Exactly solvable pieces for the spin-1/2 Heisenberg model on the bond-decorated trellis lattice, J = (1/4, 1, 1)

Spins 1/2 sit on the infinite trellis lattice with an extra site on every bond. Its 2D cell has seven sites (A1, A2, B1, B2, C1, C2, D), and B2(1,0) is B2 shifted by (1,0) cells. Each cell's ten bonds form three symmetry classes:
class 1, J₁ = 1/4: A1–B2, A1–B2(1,0), A2–B1, A2–B1(−1,0) (making chains)
class 2, J₂ = 1: A1–C1, A1–C2, A2–C1, A2–C2(−1,0) (making chains)
class 3, J₃ = 1: A1–D, A2–D(0,−1) (making three-site paths)
H = Σ J Sᵢ·Sⱼ counts each bond once, with ħ = 1. Bound the ground-state energy per site, e.

Decimal bounds are rounded outwards (lower ones down, upper ones up). Gaps and percentages come from the printed numbers.

Let cₖ be the mean of ⟨S·S⟩ over class k. The classes have 4/7, 4/7 and 2/7 bonds per site, so e = (1/7)c₁ + (4/7)c₂ + (2/7)c₃. An operator inequality on a small piece, averaged over its symmetry copies, constrains c₁, c₂ and c₃ in any state. Minimizing e under such constraints gives a lower bound. A piece's sites are numbered as listed, and a sum of spins shares its letter with its quantum number.

Single bonds allow −3/4 ≤ c₁, c₂, c₃ ≤ 1/4, so e ≥ −3/4, with the optimum c = (−3/4, −3/4, −3/4).

Stars.
(a) On the three-arm star {A1, C1, C2, D}, K = S₂+S₃+S₄ and T = S₁+K give S₁·K = (1/2)T(T+1) − (1/2)K(K+1) − 3/8, with minimum −5/4 at (K, T) = (3/2, 1) (next −3/4 at (1/2, 0), then 1/4 at (1/2, 1)). Its bonds 1–2, 1–3 (class 2) and 1–4 (class 3) give 2c₂ + c₃ ≥ −5/4, which the last optimum's −9/4 violates.
(b) On the four-arm star {A1, B2, C1, C2, D}, K = S₂+S₃+S₄+S₅ and T = S₁+K give S₁·K = (1/2)T(T+1) − (1/2)K(K+1) − 3/8, with minimum −3/2 at (K, T) = (2, 3/2) (next −1 at (1, 1/2), then 0 at (0, 1/2)). Its bonds 1–2 (class 1), 1–3, 1–4 (class 2) and 1–5 (class 3) give c₁ + 2c₂ + c₃ ≥ −3/2, which the last optimum's −3 violates.
By (a) and (b), e = (1/7)(2c₂ + c₃) + (1/7)(c₁ + 2c₂ + c₃) ≥ −5/28 − 3/14 = −11/28, now at c = (−1/4, −1/2, −1/4).

Trial states give upper bounds.
Put B1, B2, C1, C2 and D down and A1 and A2 up in every cell. Then 4 of 4, 4 of 4 and 2 of 2 bonds are antiparallel, so c = (−1/4, −1/4, −1/4) and e ≤ −1/4 = −0.25.
On each antiparallel bond of class 2 or 3, with i up and j down, now apply exp(−2iθ SˣᵢSʸⱼ), and write s = sin θ, u = cos θ. These gates commute, and a partner of spin S shortens a site's mean spin by u^(2S). Summing 2S over a site's partners gives m = 3 (A1, A2), 0 (B1, B2) and 2 (C1, C2, D). With g = uᵐ⁻¹, a gated bond's ⟨S·S⟩ is multiplied by gᵢgⱼ + s(gᵢ + gⱼ), and any other's by u^(2S) for each partner that its ends don't share:
  c₁ = −(1/4)u³
  c₂ = −(1/4)u³ − (1/4)su − (1/4)su²
  c₃ = −(1/4)u³ − (1/4)su − (1/4)su²
At s = 0.4, c ≈ (−0.1925, −0.3681, −0.3681) and e ≤ −0.3430.
Or isolate the two-arm star {A1, C2, D} and the bond {A2, C1}, repeated in every cell, and leave the other two spins unpolarized. Rotation-averaged ground states make all other bonds vanish. On {A1, C2, D}, K = S₂+S₃ and T = S₁+K give S₁·K = (1/2)T(T+1) − (1/2)K(K+1) − 3/8, with minimum −1 at (K, T) = (1, 1/2). So e ≤ (−1 − 3/4)/7 = −1/4 = −0.25.

Each row keeps the pieces above it, except in the last column. Gaps run from the exact fractions above to the −0.3430 of the gated state, relative to its magnitude.
pieces added | inequalities kept for these pieces (the strongest for each left side) | e ≥ | gap | e ≥ from these and single bonds
single bonds | 6 | −0.7500 | 119% | −0.7500
stars | 14 | −0.3929 | 15% | −0.3929
Of the inequalities kept in all rows together, twelve aren't printed above, as no bound in the table needs them.

So −0.3929 ≤ e ≤ −0.3430. The gated state leaves slack 0.1457 in (a) and 0.2032 in (b). Multiplied by 1/7 and 1/7, that is 42% and 58% of the gap of 0.0499. With e ≤ −0.3430, the inequalities above force −0.599 ≤ c₁ ≤ 0.099; c₂ ≤ −0.075.

Varying J₃ alone also uses:
  2c₂ ≥ −1, from equal weights on the two-arm star {A1, C1, C2}
  2c₃ ≥ −1, from equal weights on the two-arm star {D, A1, A2(0,1)}
  c₁ + 2c₂ ≥ −5/4, from equal weights on the three-arm star {A1, B2, C1, C2}
The bound is then a broken line:
J₃ | optimal c | e ≥
0 to 1 | (−1/4, −1/2, −1/4) | −9/28 − (1/14)J₃
1 to 2 | (−1/4, −3/8, −1/2) | −1/4 − (1/7)J₃